Delsarte–Yudin bounds for 112 axes on ℝP¹⁵ with the frame potential (1 − r²)⁵

N = 112 undirected axes in ℝ¹⁶ act as classical particles. Two at an angle θ have the distance r = sin θ. The energy E sums (1 − r²)⁵ over all 6216 pairs, and E₀ is its minimum.

Bounds are rounded outwards (lower ones down, upper ones up). Gaps come from the printed bounds.

With t = cos²θ, a pair has f(t) = t⁵. The zonal polynomials of ℝP¹⁵ are P₁ = (16t − 1)/15, P₂ = (120t² − 36t + 1)/85, P₃ = (704t³ − 440t² + 60t − 1)/323, P₄ = (18304t⁴ − 18304t³ + 5280t² − 440t + 5)/4845, … By the addition theorem, each structure factor S_k = 1 + (1/56) Σ_pairs P_k(t) is a sum of squares. For h = Σ c_k P_k,
E = 6272 c₀ − 56 h(1) + Σ_pairs (f − h) + 56 Σ_(k≥1) c_k S_k,
so E₀ ≥ 6272 c₀ − 56 h(1) if h ≤ f and c₁, c₂, … ≥ 0.

Where should h touch f? The uniform moments are ⟨t^j⟩ = 1/16, 1/96, … If S₁ to S_m vanished, a particle's 111 partners would have Σ t^j = 112⟨t^j⟩ − 1 = 6, 1/6, … up to j = m. Rule m, the Gauss or Radau quadrature for these sums, puts w partners at each root t of a polynomial. As f's derivatives are nonnegative, its Hermite interpolant there is an h ≤ f. Each has c_k ≥ 0, and proves E₀ ≥ 56 Σ w f. The last column is the rule's own 1 + Σ w P_(m+1)(t), which no real configuration can make negative. All entries are calculated from the unrounded t and w.
m | polynomial | t (w) | f(t) | lower bound | S_(m+1)
1 | 37t − 2 | 2/37 (111) | 4.615×10⁻⁷ | 0.00286 | 0.22
At m = 2 the rule needs w = −105 at t = 0. Rule 1 has S₃ = 1.4, S₄ = 0.86, S₅ = 1.0, S₆ = 0.99, S₇ = 1.0, and nothing negative up to k = 12, so by duality those degrees add nothing.

The tangent at t = 0.05 is, to 9 decimals,
h = 0.000000313 + 0.00003125(t − 0.05)
= −0.00000125 + 0.00003125t
= 0.000000703 + 0.000029297 P₁.
Here f − h = (t − 0.05)² f⁽²⁾(ξ)/2 ≥ 0, h(1) = 0.00003 and E₀ ≥ 0.0027.

The best of 229 numerical descents has, numerically, 112 inequivalent sites, with t from 0 to 0.110. Its verified energy gives 0.00286 ≤ E₀ ≤ 0.01260. Relative to the upper bound, the gap is 77% at degree 1.

Of the remaining gap of 0.00974, Σ (f − h) supplies 99.5% (all shares are uncertified, and from unrounded values). Here the trial's pairs are assigned to the relaxed optimum's nearest shell in t:
r | partners, relaxed | partners, trial | share of gap
0.973 | 111 | 111 | 99.5%
The S_k supply 0.5%. Forbidding P_k at degree 1 adds the last column to the relative gap. A 0 means zero within the solvers' tolerance.
k | c_k | relaxed S_k | trial S_k | share of gap | loss
1 | 4.00×10⁻⁵ | 0 | 0.024 | 0.5% | 23%

No slack term can exceed the gap, so a ground state has every r ≥ 0.77 (by interval bounds on the last f − h; the trial's least is 0.943).